The vorticity at which a superconducting ring nucleates in a non-uniform field

The linearized Ginzburg–Landau operator H = (−i∇ − A)² acts on the continuum ring 1/2 < r < 1, with ∂ψ/∂r = 0 at r = 1/2 and ∂ψ/∂r = −½ψ at r = 1. The field is B = 8r², in the hole too, so A_φ = 2r³. Which angular factor e^(imφ) has the lowest level E, and what is E?

Bounds are rounded outwards (lower ones down, upper ones up). Gaps come from the printed numbers.

The enclosed flux is Φ = 2r⁴ quanta, and sector m has the potential (m − Φ)²/r². Since 0.125 ≤ Φ ≤ 2, any m < 0 or m > 2 has a higher potential everywhere than the nearer of those two, and can't be lowest. Put r = 1/2 + ½x and call the radial function f(x). For f > 0 obeying the boundary conditions, a sector's lowest level lies within the range of Hf/f (Barta). When its numerator and denominator are expanded in x^j(1 − x)^(n − j), with n the larger degree, Hf/f is a weighted mean of the ratios of their coefficients. Numerical solutions suggest separating the sectors at 2.2.

m = 1: Hf = [−(64 + 128x + 64x²)f″ − (64 + 64x)f′ + (49 − 56x − 68x² − 8x³ + 54x⁴ + 56x⁵ + 28x⁶ + 8x⁷ + x⁸)f]/(16 + 32x + 16x²), with f′(1) = −(1/4)f(1) and f′(0) = 0.
  f = 22 + 3x² − 9x³ + 4x⁴, f′ = 6x − 27x² + 16x³,
  Hf/f = (694 + 1072x + 3451x² − 2769x³ − 2412x⁴ + 1596x⁵ + 578x⁶ − 174x⁷ − 182x⁸ − 4x⁹ + 43x¹⁰ + 23x¹¹ + 4x¹²)/(352 + 704x + 400x² − 48x³ − 176x⁴ − 16x⁵ + 64x⁶).
The ratios are 694/352 ≈ 1.97, 9400/4928 ≈ 1.91, 61047/31376 ≈ 1.95, 243381/120112 ≈ 2.03, 648372/307792 ≈ 2.11, 1200144/555952 ≈ 2.16, 1572848/725488 ≈ 2.17, 1467408/688976 ≈ 2.13, 967744/472592 ≈ 2.05, 440960/228432 ≈ 1.93, 132224/73920 ≈ 1.79, 23552/14400 ≈ 1.64, 1920/1280 ≈ 1.50, all below 2.2.

m = 0: Hf = [−(64 + 64x)f″ − 64f′ + (1 + 7x + 21x² + 35x³ + 35x⁴ + 21x⁵ + 7x⁶ + x⁷)f]/(16 + 16x).
  f = 44 − 13x² + 3x³ + 2x⁴, f′ = −26x + 9x² + 8x³,
  Hf/f = (1708 + 2484x − 2353x² − 596x³ + 1290x⁴ + 546x⁵ − 54x⁷ + 42x⁸ + 50x⁹ + 17x¹⁰ + 2x¹¹)/(704 + 704x − 208x² − 160x³ + 80x⁴ + 32x⁵).
The ratios are 1708/704 ≈ 2.43, 21272/8448 ≈ 2.52, 116427/45552 ≈ 2.56, 371827/145808 ≈ 2.55, 773534/308112 ≈ 2.51, 1105972/451728 ≈ 2.45, 1115576/469360 ≈ 2.38, 800368/346032 ≈ 2.31, 404768/177648 ≈ 2.28, 139456/60592 ≈ 2.30, 30016/12384 ≈ 2.42, 3136/1152 ≈ 2.72, all above 2.2.

m = 2: Hf = [−(64 + 128x + 64x²)f″ − (64 + 64x)f′ + (225 − 120x − 164x² − 72x³ + 38x⁴ + 56x⁵ + 28x⁶ + 8x⁷ + x⁸)f]/(16 + 32x + 16x²).
  f = 4 + x² − x³, f′ = 2x − 3x²,
  Hf/f = (772 − 480x + 273x² − 57x³ + 108x⁴ + 316x⁵ + 222x⁶ + 50x⁷ − 24x⁸ − 20x⁹ − 7x¹⁰ − x¹¹)/(64 + 128x + 80x² + 16x³ − 16x⁴ − 16x⁵).
The ratios are 772/64 ≈ 12.06, 8012/832 ≈ 9.63, 37933/4880 ≈ 7.77, 108180/17056 ≈ 6.34, 206640/39472 ≈ 5.24, 278272/63488 ≈ 4.38, 271296/72368 ≈ 3.75, 194048/58400 ≈ 3.32, 102016/32656 ≈ 3.12, 38528/12032 ≈ 3.20, 9536/2624 ≈ 3.63, 1152/256 ≈ 4.50, all above 2.2.

So the ground state has m = 1. Polynomials fitted to flatten Hf/f about the numerical energies, checked exactly, for it and for m = 0, which lies about 0.516 higher:
degree | E ≥ | E ≤ | m = 0 level ≥ | ≤ | E's gap/splitting | seconds
3 | 1.3 | 3.3 | 2.16 | 3.05 | 3.9 | 0.01
4 | 1.888 | 1.987 | 2.34 | 2.55 | 0.19 | 0.02
6 | 1.923 | 1.944 | 2.4465 | 2.4517 | 0.041 | 0.02
8 | 1.93233 | 1.93314 | 2.44887 | 2.44915 | 0.0016 | 0.04
11 | 1.9327241 | 1.9327325 | 2.44901045 | 2.44901093 | 1.6e-5 | 0.05
15 | 1.932728275 | 1.932728289 | 2.44901069572 | 2.44901069650 | 2.7e-8 | 0.08

The candidate sectors' lowest levels are about 2.449 (m = 0), 1.933 (m = 1) and 4.900 (m = 2). The commutator bound H ≥ B would claim 2, which is false here: it omits a boundary term.

The lowest sector as B is scaled:
factor | m | lower | upper
0.3 | 0 | 1.3440 | 1.3441
0.55 | 0 | 1.6057 | 1.6058
0.85 | 1 | 1.9489 | 1.9490
1 | 1 | 1.9327 | 1.9328
1.1 | 1 | 1.9527 | 1.9528
So E is lower at factor 1 than at 0.85, although the field is stronger.